Moment hierarchy for a compass-type model on the stacked honeycomb lattice, K = (−1, −1)

Spins 1/2 with Pauli matrices σ = (X, Y, Z) sit on the infinite stacked honeycomb lattice (identical layers directly above each other). Its 3D cell has two sites (A1, A2), and A2(−1,0,0) is A2 shifted by (−1,0,0) cells. Each cell's five bonds form two symmetry classes:
class 1, K₁ = −1: x-bonds A1–A2, A1–A2(−1,0,0), A1–A2(0,−1,0) (in a layer, making sheets)
class 2, K₂ = −1: y-bonds A1–A1(0,0,1), A2–A2(0,0,1) (between layers, making chains)
H = Σ K σᵞᵢσᵞⱼ counts each bond once. Here γ is the bond's own axis. Bound the ground-state energy per site, e.

Bounds and proved ranges are rounded outwards (lower ends down, upper ends up), and a tiny safety margin can shift even round values. Gaps and percentages come from the printed numbers.

Let k₁, k₂ be the means of ⟨σᵞσᵞ⟩ over each class. Then e = −1.5 k₁ − k₂. Squares give a first bound. Products are symmetrized, so that anticommuting strings cancel, and a string outside H is bounded by ±1.
Call A1 site 0 and A2, A2(−1,0,0), A2(0,−1,0), A1(0,0,1), A1(0,0,−1) sites 1 to 5, with T₁ = X₀X₁+X₀X₂+X₀X₃ and T₂ = Y₀Y₄+Y₀Y₅. For V = −3.6 + T₁ + T₂,
  0 ≤ V² = 12.96 − 7.2 T₁ − 7.2 T₂ + T₁² + 2T₁T₂ + T₂².
On average T₁ = 3k₁, T₂ = 2k₂, T₁² ≤ 9, T₁T₂ = 0 and T₂² ≤ 4, so −21.6 k₁ − 14.4 k₂ ≥ −25.96.
Multiplying by 5/72 gives e ≥ −1.8028.

Any state bounds e from above. These repeat a unit along the given cell vectors, perhaps with commuting or disjoint gates on top, so that interval arithmetic can evaluate them on the infinite lattice.
optimized unit | repeated by | e ≤
two unentangled spins | (1,0,0) (0,1,0) (0,0,1) | −1.5 + 10⁻⁶
two spins with 5 commuting gates exp(−iθSᶻSᶻ), one a bond, in local axes | (1,0,0) (0,1,0) (0,0,1) | −1.5821
one 16-site cluster | (1,0,2) (1,0,−2) (1,−2,1) | −1.5635
one 16-site cluster joined by four 4-site gates | (1,0,2) (1,0,−2) (1,−2,0) | −1.5841

The matrix ⟨P†Q⟩ over any list of operators is positive semidefinite in every state. A ground state averaged over symmetries keeps its energy, so entries can be equated under translations and 24 point operations, and many vanish or coincide by spin symmetries and time reversal. Optimizing over the remaining entries, or moments, is a semidefinite program, whose dual certificate is verified in interval arithmetic. The list is centred on A1, with 1 included, and reach is the sum of an operator's sites' distances from the centre, in bonds. For example, with A1, A2, A1(0,0,1), A2(−1,0,0) as sites 0 to 3, the matrix's real part includes
P \ Q | X₀ | X₁ | X₃ | iZ₀Y₂
X₀ | 1 | k₁ | k₁ | k₂
X₁ | k₁ | 1 | ⟨X₁X₃⟩ | 0
X₃ | k₁ | ⟨X₁X₃⟩ | 1 | 0
iZ₀Y₂ | k₂ | 0 | 0 | 1

rung | operators added (how many) | moments | e ≥ | relative gap to −1.5841 | uncertified k₁, k₂ | seconds
1 | X, Y, Z to reach 1 (18); H's own bond strings to reach 1 (5) | 4 | −1.8028 | 14% | 0.83, 0.55 | <0.1
2 | X, Y, Z to reach 5 (528); H's own bond strings to reach 7 (170) | 229 | −1.8028 | 14% | 0.83, 0.55 | 0.4
3 | other Pauli strings on bonds to reach 9 (2600) | 358 | −1.6044 | 1.3% | 0.92, 0.23 | 0.8
4 | products of spins two steps apart to reach 4 (963) | 755 | −1.5990 | 0.94% | 0.92, 0.21 | 2
5 | three-spin products to reach 5 (1782) | 1261 | −1.5892 | 0.32% | 0.93, 0.19 | 4
6 | products of spins two steps apart to reach 6 (2682); three-spin products to reach 8 (5967) | 2818 | −1.5886 | 0.28% | 0.93, 0.19 | 31
Three-spin products live on connected triples.

Starting from rung 5's −1.5892, each group of operators is either dropped or extended by one shell, and the extensions' gains were used to choose rung 6:
operators | e ≥ if dropped | next reach (how many) | moments | e ≥ if extended
X, Y, Z | −1.5926 | not run | – | –
H's own bond strings | −1.5900 | 9 (325) | 1560 | −1.5891
other Pauli strings on bonds | −1.5915 | not run | – | –
products of spins two steps apart | −1.5922 | 6 (2682) | 1645 | −1.5888
three-spin products | −1.5990 | 6 (3618) | 1738 | −1.5890
Dropping three-spin products costs most, 0.0098 or 192% of that rung's gap. Of the extensions that were run, that of products of spins two steps apart gains most, 0.0004 or 7.8% of that rung's gap. Adding other Pauli strings on bonds gained 0.1984 at first, but only 0.0023 of that is lost by dropping them now.

Rung 6 raises the −1.8028 worked out above to −1.5886, with a separate certificate that isn't printed. So −1.5886 ≤ e ≤ −1.5841, which is 0.0841 to 0.0886 below the unentangled state's −1.5. Diagonalizing 16 sites with periods (1,0,2) (1,0,−2) (1,−2,0) gives an uncertified −1.5896, which the lower bound rules out for the infinite lattice. Minimizing and maximizing a mean under rung 5 and e ≤ −1.5841 bounds it too.
symmetry-averaged mean | rung 6, uncertified | best trial state | proved range
k₁ | 0.932 | 0.943 | 0.890 to 0.961
k₂ | 0.190 | 0.170 | 0.142 to 0.248

At other values of K₂, rung 5 and a state with commuting gates, its repeating unit and angles chosen afresh for each row, give these bounds, beside the rung's uncertified means:
K₂ | e ≥ | e ≤ | relative gap | k₁ | k₂
−1.75 | −1.8918 | −1.8549 | 2.0% | 0.30 | 0.82
−1.5 | −1.7328 | −1.6215 | 6.9% | 0.72 | 0.44
−1.25 | −1.6470 | −1.6273 | 1.2% | 0.87 | 0.28
−0.75 | −1.5486 | −1.5465 | 0.14% | 0.97 | 0.13
−0.5 | −1.5212 | −1.5207 | 0.033% | 0.99 | 0.09
0 | −1.5001 | −1.4999 | 0.013% | 1.00 | 0.00